One qubit and three modes with transverse and anisotropic coupling

With Pauli matrices X, Y, Z and untruncated oscillators a, b and c, in units of a's quantum,
H = Z + a†a + b†b + 0.5c†c + X(a + a†) + 0.6X(b + b†) + [(0.8X + 0.4iY)c† + h.c.].
Bound the ground energy E from below, by sums of squares and by constraints on the ground state's moments.

Bounds are rounded outwards (lower ones down, upper ones up). Gaps and percentages come from the printed numbers, unless stated otherwise.

H is real and commutes with Z(−1)^(a†a + b†b + c†c). A Ritz state with up to 19 quanta gives E ≤ −2.77467, which is S ≈ 1.77 below the uncoupled level at −1.000. Dropping the squares A†A with A = X + a, A†A with A = 0.6X + b and 0.5A†A with A = 1.6X + 0.8iY + c leaves −2.96 + 2.28Z, so E ≥ −5.2400, a gap of 1.4 S.

Any other squares A†A may be dropped too, if what remains acts on the qubit alone. Letting A combine a, a†, b, b†, c, c† and qubit operators of the same symmetry gives −3.2763, closing 80% of that gap. Further terms in A, the best pair first, with the runners-up in brackets:
Zc and Zc†: −2.9053, 95% closed (in their place, the pair with Za would reach about −3.0122 and that with Zb −3.1299).
Za and Za†: −2.8876, 95% closed (in their place, the pair with Zb would reach about −2.8980).

Pruned and rounded, such a certificate is H = R + Σ Qᵢⱼvᵢ†vⱼ, with Q positive semidefinite and given by its lower triangle:
v = (X, iY, a, a†, b, c, c†, Zc, Zc†),
Q = [2.07; −0.55, 0.86; 0.89, −0.1, 0.96; 0.11, −0.1, 0, 0.04; 0.6, 0, 0, 0, 1; 0.22, 0.04, −0.03, 0, 0, 0.18; 0.14, −0.13, 0, 0.03, 0, 0, 0.05; 0.06, 0.28, 0.04, 0, 0, 0.05, 0, 0.2; −0.17, 0.16, 0, −0.04, 0, 0, −0.05, 0, 0.07].
Expanding reproduces H's terms with oscillators, for example:
Xa: 0.89 + 0.11 = 1
Xb: 0.6
Xc: 0.22 + 0.14 + 0.28 + 0.16 = 0.8
iYc: −0.06 − 0.17 − 0.04 − 0.13 = −0.4
a†a: 0.96 + 0.04 = 1
b†b: 1
c†c: 0.18 + 0.05 + 0.2 + 0.07 = 0.5
iYa: 0.1 − 0.1 = 0
c†a: −0.03 + 0.03 = 0
Zc†a: 0.04 − 0.04 = 0
What remains is R = −3.09, so E ≥ −3.09. This short version closes 87% of the first gap.

Allowing every A that is linear in the oscillators is the same as minimizing ⟨H⟩ over moments of degree 2 with all ⟨A†A⟩ ≥ 0, and gives −2.8828. An eigenstate also has ⟨[H, O]⟩ = 0, which that optimum violates. Of the most violated cases, these four gain most, with shares from unrounded bounds:
[H, Xc] = −0.8 + 0.4Z − 0.5Xc + 2iYc − 0.8(Zc² − Zc†c) has the mean 0.33. Imposed alone, it closes 49% of what is left.
[H, Xa] = −1 − Xa + 2iYa − 0.8(Zac − Zc†a) has the mean 0.20. Imposed alone, it closes 17% of what is left.
[H, Xb] = −0.6 − Xb + 2iYb − 0.8(Zbc − Zc†b) has the mean 0.12. Imposed alone, it closes 5.5% of what is left.
[H, iYc] = 0.4 − 0.8Z + 2Xc − 0.5iYc − 2(Zac + Za†c) − 1.2(Zbc + Zb†c) − 1.6(Zc² + Zc†c) has the mean 0.32. Imposed alone, it closes under 1% of what is left.
A ground state has ⟨O†[H, O]⟩ ≥ 0 as well, since O cannot lower its energy. The cases that limit the fourth moments are
O = a²: ⟨2Xa†²a + 2a†²a²⟩ ≤ 0.
O = ab: ⟨0.6Xa†b†a + Xa†b†b + 2a†b†ab⟩ ≤ 0.
O = ac: ⟨0.8Xa†c†a + 0.4iYa†c†a + Xa†c†c + 1.5a†c†ac⟩ ≤ 0.
O = b²: ⟨1.2Xb†²b + 2b†²b²⟩ ≤ 0.
O = bc: ⟨0.8Xb†c†b + 0.4iYb†c†b + 0.6Xb†c†c + 1.5b†c†bc⟩ ≤ 0.
O = c²: ⟨1.6Xc†²c + 0.8iYc†²c + c†²c²⟩ ≤ 0.

In the table O runs over the products whose commutator fits the degree, and ⟨Oᵢ†[H, Oⱼ]⟩ is a positive matrix.
constraints | moments | lower bound | gap/S | time
degree 2: squares | 31 | −2.8828 | 0.061 | 10 ms
and [H, O] | 31 | −2.7824 | 0.0044 | 20 ms
and O†[H, O] | 31 | −2.7823 | 0.0043 | 30 ms
degree 4: squares alone | 219 | −2.8828 | 0.061 | 0.2 s
and O†[H, O] for O = a², ab, ac, b², bc, c² | 219 | −2.7997 | 0.014 | 0.1 s
and [H, O] | 219 | −2.7785 | 0.0022 | 0.1 s
and O†[H, O] | 219 | −2.77493 | 1.5e-4 | 0.3 s
Squares of degree 4 alone gain nothing, as their quartic terms cannot cancel. The solver's residuals are bounded with the ground state's ‖aᵏψ‖ ≤ 1, ‖bᵏψ‖ ≤ 0.6ᵏ and ‖cᵏψ‖ ≤ 2.4ᵏ, which follow from taking those powers for O. Maximizing ⟨H⟩ under the last row's constraints gives E ≤ −2.7728 with no trial state.

With ⟨H⟩ held below the Ritz bound, the sixth row encloses these moments of the equal mixture of ground states:
moment | first row's optimum (uncertified) | proved
⟨Z⟩ | −0.249 | [−0.23, −0.21]
⟨Xa⟩ | −0.929 | [−0.95, −0.92]
⟨Xb⟩ | −0.557 | [−0.57, −0.55]
⟨Xc⟩ | −1.472 | [−1.52, −1.46]
⟨iYc⟩ | 0.115 | [0.057, 0.063]
⟨a²⟩ | 0.929 | [0.92, 0.95]
⟨a†a⟩ | 0.898 | [0.90, 0.95]
⟨b†b⟩ | 0.323 | [0.32, 0.34]
⟨c†c⟩ | 2.238 | [2.25, 2.43]